Squares of differential operators for a quartic dispersion

(a) On the line, with p = −i d/dx, let H = p⁴ − 3p² + 3x⁴ − 4x². Enclose E₀, the infimum of ⟨H⟩.
(b) As in (a), with H = p⁴ − 3p² + 4x⁴ − 4x².
(c) As in (a), with H = p⁴ − 3p² + 6x⁴ − 4x².

Bounds are rounded outwards (lower ones down, upper ones up). Gaps and percentages come from the rounded numbers as printed.

(a) H is real, so take ψ real. Products are reduced by parts: ∫fψψ′ = −½∫f′ψ², ∫fψ′ψ″ = −½∫f′ψ′² and ∫fψψ″ = ∫(½f″ψ² − fψ′²).

The squares
  ‖ψ″ + (3/2)ψ‖² = ⟨p⁴ − 3p² + 9/4⟩
  3‖x²ψ − (2/3)ψ‖² = ⟨3x⁴ − 4x² + 4/3⟩
add up to ⟨H + 43/12⟩, so E₀ ≥ −43/12 > −3.584.

Mixing xψ′ into the squares does better:
  ‖ψ″ + (43/25)x²ψ + (46/25)xψ′ + (27/25)ψ‖² = ⟨p⁴ − (34/625)px²p − 4p² + (1849/625)x⁴ − (3612/625)x² + 1637/625⟩
  (26/625)‖x²ψ + (11/13)xψ′ − (11/26)ψ‖² = ⟨(242/8125)px²p + (26/625)x⁴ − (88/625)x² + 363/16250⟩
  (8/325)‖xψ′ + (9/8)ψ‖² = ⟨(8/325)px²p + 9/2600⟩
  ‖ψ′ + (34/25)xψ‖² = ⟨p² + (1156/625)x² − 34/25⟩
  (44/625)‖xψ‖² = ⟨(44/625)x²⟩
These add up to ⟨H + 257/200⟩, so E₀ ≥ −257/200 = −1.285.

The state e^(−3x²/4) has ⟨p⁴⟩ = 27/16, ⟨p²⟩ = 3/4, ⟨x⁴⟩ = 1/3 and ⟨x²⟩ = 1/3, so E₀ ≤ 27/16 − 9/4 + 1 − 4/3 = −43/48 < −0.895.

The state (1 + x²/2)e^(−x²) has ⟨p⁴⟩ = 105/83, ⟨p²⟩ = 55/83, ⟨x⁴⟩ = 537/1328 and ⟨x²⟩ = 127/332, so E₀ ≤ 105/83 − 165/83 + 1611/1328 − 127/83 = −1381/1328 < −1.039.

So −1.285 ≤ E₀ ≤ −1.039, a gap of 10% of the height above the least value of H's Weyl symbol (2.42). Numerically (uncertified) E₀ ≈ −1.1653. On the same scale the lower bounds −3.584 and −1.285 miss it by 100% and 4.9%, and the upper bounds −0.895 and −1.039 by 11% and 5.2%.

(b) The squares
  ‖ψ″ + (3/2)ψ‖² = ⟨p⁴ − 3p² + 9/4⟩
  4‖x²ψ − (1/2)ψ‖² = ⟨4x⁴ − 4x² + 1⟩
add up to ⟨H + 13/4⟩, so E₀ ≥ −13/4 = −3.25.

Mixing xψ′ into the squares does better:
  ‖ψ″ + 2x²ψ + 2xψ′ + (6/5)ψ‖² = ⟨p⁴ − (22/5)p² + 4x⁴ − (36/5)x² + 76/25⟩
  (7/5)‖ψ′ + (3/2)xψ‖² = ⟨(7/5)p² + (63/20)x² − 21/10⟩
  (1/20)‖xψ‖² = ⟨(1/20)x²⟩
These add up to ⟨H + 47/50⟩, so E₀ ≥ −47/50 = −0.94.

The state e^(−3x²/4) has ⟨p⁴⟩ = 27/16, ⟨p²⟩ = 3/4, ⟨x⁴⟩ = 1/3 and ⟨x²⟩ = 1/3, so E₀ ≤ 27/16 − 9/4 + 4/3 − 4/3 = −9/16 < −0.562.

The state (1 − 2x²/9)e^(−x²/2) has ⟨p⁴⟩ = 7/4, ⟨p²⟩ = 53/66, ⟨x⁴⟩ = 13/44 and ⟨x²⟩ = 7/22, so E₀ ≤ 7/4 − 53/22 + 13/11 − 14/11 = −3/4 = −0.75.

So −0.940 ≤ E₀ ≤ −0.750, a gap of 7.9% of the height above the least value of H's Weyl symbol (2.40). Numerically (uncertified) E₀ ≈ −0.8485. On the same scale the lower bounds −3.250 and −0.940 miss it by 100% and 3.8%, and the upper bounds −0.562 and −0.750 by 12% and 4.1%.

(c) The squares
  ‖ψ″ + (3/2)ψ‖² = ⟨p⁴ − 3p² + 9/4⟩
  6‖x²ψ − (1/3)ψ‖² = ⟨6x⁴ − 4x² + 2/3⟩
add up to ⟨H + 35/12⟩, so E₀ ≥ −35/12 > −2.917.

Mixing xψ′ into the squares does better:
  ‖ψ″ + (61/25)x²ψ + (11/5)xψ′ + (33/25)ψ‖² = ⟨p⁴ − (1/25)px²p − (121/25)p² + (3721/625)x⁴ − (6039/625)x² + 2324/625⟩
  (29/625)‖x²ψ + (20/29)xψ′ + (12/29)ψ‖² = ⟨(16/725)px²p + (29/625)x⁴ − (36/625)x² − 96/18125⟩
  (13/725)‖xψ′ + (2/13)ψ‖² = ⟨(13/725)px²p − 22/9425⟩
  (46/25)‖ψ′ + (81/46)xψ‖² = ⟨(46/25)p² + (6561/1150)x² − 81/25⟩
  (17/1150)‖xψ‖² = ⟨(17/1150)x²⟩
These add up to ⟨H + 153/325⟩, so E₀ ≥ −153/325 > −0.471.

The state e^(−x²) has ⟨p⁴⟩ = 3, ⟨p²⟩ = 1, ⟨x⁴⟩ = 3/16 and ⟨x²⟩ = 1/4, so E₀ ≤ 3 − 3 + 9/8 − 1 = 1/8 = 0.125.

The state (1 − x²/4)e^(−x²/2) has ⟨p⁴⟩ = 131/68, ⟨p²⟩ = 29/34, ⟨x⁴⟩ = 19/68 and ⟨x²⟩ = 31/102, so E₀ ≤ 131/68 − 87/34 + 57/34 − 62/51 = −35/204 < −0.171.

So −0.471 ≤ E₀ ≤ −0.171, a gap of 12% of the height above the least value of H's Weyl symbol (2.58). Numerically (uncertified) E₀ ≈ −0.3354. On the same scale the lower bounds −2.917 and −0.471 miss it by 100% and 5.3%, and the upper bounds 0.125 and −0.171 by 18% and 6.4%.